Two-sided bounds on the lowest singlet M = 0⁺ level of a two-dimensional D⁻ centre

Particles 1 and 2 are electrons of mass 1, and 3 is a fixed donor. They move in a continuous plane with parabolic bands and 1/r potentials. With ħ = e²/ε = 1,
H = p₁²/2 + p₂²/2 − 1/r₁ − 1/r₂ + 1/r₁₂,
where r₁ and r₂ are measured from particle 3.
The singlet M = 0⁺ sector has angular momentum 0, even parity under reflection and symmetry in the positions of 1 and 2. Its continuum starts at E∞ = −2, the 1s energy of the neutral donor (1, 3). Enclose its lowest level E₁, relative to the binding energy B₁ = E∞ − E₁.

Bounds and the final range are rounded outwards (lower ends down, upper ends up). Gaps, shortfalls and percentages come from the printed numbers, unless stated otherwise.

Dropping the repulsion. Removing the positive term 1/r₁₂ lowers every level and leaves the hydrogenic energies −0.5/(n₁ − ½)² − 0.5/(n₂ − ½)², of which those with both particles above 1s lie in the continuum. So E₁ ≥ −4.0000 (1s²), E₂ ≥ −2.2223 (1s2s) and E₃ ≥ −2.0800 (1s3s). These products are symmetrized. The radial functions begin 1s ∝ exp(−2r), 2s ∝ (1 − (4/3)r) exp(−(2/3)r) and 3s ∝ (1 − 1.6r + 0.32r²) exp(−0.4r).

Bazley's projection. Part of the repulsion can be put back: summed over the lowest j of these states, Cauchy–Schwarz gives 1/r₁₂ ≥ Σ |m⟩(D⁻¹)ₘₙ⟨n| with Dₘₙ = ⟨m|r₁₂|n⟩. For 1s², 1s2s and 1s3s,
D ≈ [0.736, −0.192, −0.0805; −0.192, 3.53, −1.12; −0.0805, −1.12, 9.51],
D⁻¹ ≈ [1.38, 0.0820, 0.0214; 0.0820, 0.299, 0.0359; 0.0214, 0.0359, 0.110],
whose diagonal keeps 58%, 69% and 70% of their mean repulsions 2.36, 0.432 and 0.157. Adding such a matrix, unrounded, to the j energies and diagonalizing gives the bounds below. States left out keep their energies, and are named in brackets where they set a bound.
j | up to | E₁ ≥ | E₂ ≥
1 | 1s² | −2.6419 | −2.2223 (1s2s)
2 | 1s2s | −2.6305 | −2.0800 (1s3s)
3 | 1s3s | −2.6282 | −2.0409 (1s4s)
4 | 1s4s | −2.6274 | −2.0247 (1s5s)
5 | 1s5s | −2.6270 | −2.0166 (1s6s)

Temple and Lehmann. Take the bound on E₂, rounded down, as ρ = −2.017. No level lies between E₁ and ρ, so (H − E₁)(H + 2.017) ≥ 0. Any ψ with ⟨H⟩ < −2.017 and variance σ² then gives E₁ ≥ ⟨H⟩ − σ²/(−2.017 − ⟨H⟩). Temple's bound uses the lowest Rayleigh–Ritz function, and Lehmann's the function that maximizes the right-hand side, among
ψ = P(Ω) exp(−2r₁ − 2r₂) + P(Ω − 2) exp(−5.7r₁ − 5.7r₂) + (1 ↔ 2),
where each P(n) is a polynomial of degree n in r₁, r₂, r₁₂ (absent for n < 0). In a plane 1/r isn't square-integrable, so ‖Hψ‖ is finite only if the poles cancel. P is therefore restricted so that each term has the logarithmic slopes −2 in r₁, −2 in r₂ and 1 in r₁₂ at every contact where it doesn't vanish. The first that qualifies is, to three digits,
(1 + r₁₂) exp(−2r₁ − 2r₂) + (1 ↔ 2).
For φ = exp(−2r₁ − 2r₂), with θᵢ the angle at particle i,
Hφ/φ ≈ −4 + 1/r₁₂,
[H, r₁₂]φ/φ ≈ −1/r₁₂ + 2 cos θ₁ + 2 cos θ₂,
so a factor 1 + r₁₂ cancels φ's pole at r₁₂ = 0. The table gives the Ritz upper bound, that function's variance, the two lower bounds, and the gap from Lehmann to Ritz.
Ω | terms | Ritz | σ² | Temple | Lehmann | gap/B₁ | seconds
1 | 1 | −2.109 | 0.484 | −7.4 | −7.4 | 22 | 0.01
2 | 2 | −2.127 | 0.635 | −7.9 | −7.2 | 21 | 0.02
3 | 6 | −2.235 | 0.0357 | −2.40 | −2.38 | 0.60 | 0.04
4 | 14 | −2.238 | 0.0316 | −2.39 | −2.297 | 0.25 | 0.1
5 | 28 | −2.2401 | 0.00146 | −2.2467 | −2.2428 | 0.011 | 0.2
7 | 77 | −2.240268 | 1.88e-4 | −2.24112 | −2.24050 | 9.7e-4 | 0.8
9 | 160 | −2.240275 | 2.61e-5 | −2.24040 | −2.240333 | 2.4e-4 | 3
11 | 285 | −2.2402753 | 8.21e-6 | −2.240313 | −2.240297 | 9.0e-5 | 9
Interval arithmetic certifies −2.240297 ≤ E₁ ≤ −2.2402753, and the upper bound gives the scale B₁ ≈ 0.2403.

Lehmann's bound on E₁ at Ω = 7, with other proved values of ρ, each rounded down, and its shortfall from the upper bound −2.2402753:
level that ρ bounds, and how | ρ | E₁ ≥ | shortfall/B₁
E₂, no repulsion | −2.2223 | −2.2433 | 0.013
E₂, as above | −2.017 | −2.24050 | 9.4e-4

What mattered for E₁. With the space at Ω = 7 restricted in one way at a time, the unrounded bounds lie this far from the unrounded Ritz value at Ω = 11, in units of B₁:
restriction | terms | Ritz above | Lehmann below
full space | 77 | 2.8e-5 | 9.3e-4
without exp(−5.7r₁ − 5.7r₂) | 55 | 1.4e-4 | 0.042
Lifting the cusp conditions, at the price of an infinite variance, takes the Ritz excess from 0.0093 to 0.0027 at Ω = 4 (29 terms), from 7.3e-4 to 5.6e-4 at Ω = 5 (47 terms) and from 2.8e-5 to 2.3e-5 at Ω = 7 (104 terms).

Uncertified moments of three trial functions for E₁:
function | Ritz, Ω = 3 | Lehmann, Ω = 3 | Ritz, Ω = 11
⟨r₁⟩ = ⟨r₂⟩ | 0.8172 | 0.8419 | 0.8572
⟨r₁₂⟩ | 1.323 | 1.364 | 1.398
⟨1/r₁₂⟩ | 1.212 | 1.171 | 1.181

Bazley's slack. At j = 5, with an eigenvector of about 0.993 1s² − 0.12 1s2s − 0.030 1s3s − 0.013 1s4s + …, the bound E₁ ≥ −2.6270 falls short of the best upper bound by 1.6 B₁. By the unrounded bounds, adding the single state 2s² recovers 0.012% of the shortfall, 2p² 0.15% and 2s3s 0.0023%. These gains needn't add, and these states together recover 0.21%.

What follows. Far out, the outer electron feels no net Coulomb force, yet Ω = 1 already proves binding, and B₁ is 12.0% of |E∞|. These bounds don't exclude a second singlet M = 0⁺ level, which would be bound by at most 0.0166. The last 3 columns show how far each lower bound falls short of the best upper one, divided by that level's scale.
k | Bₖ | no repulsion | Bazley | Lehmann
1 | 0.2402753 to 0.2402970 | 7.3 | 1.6 | 9.0e-5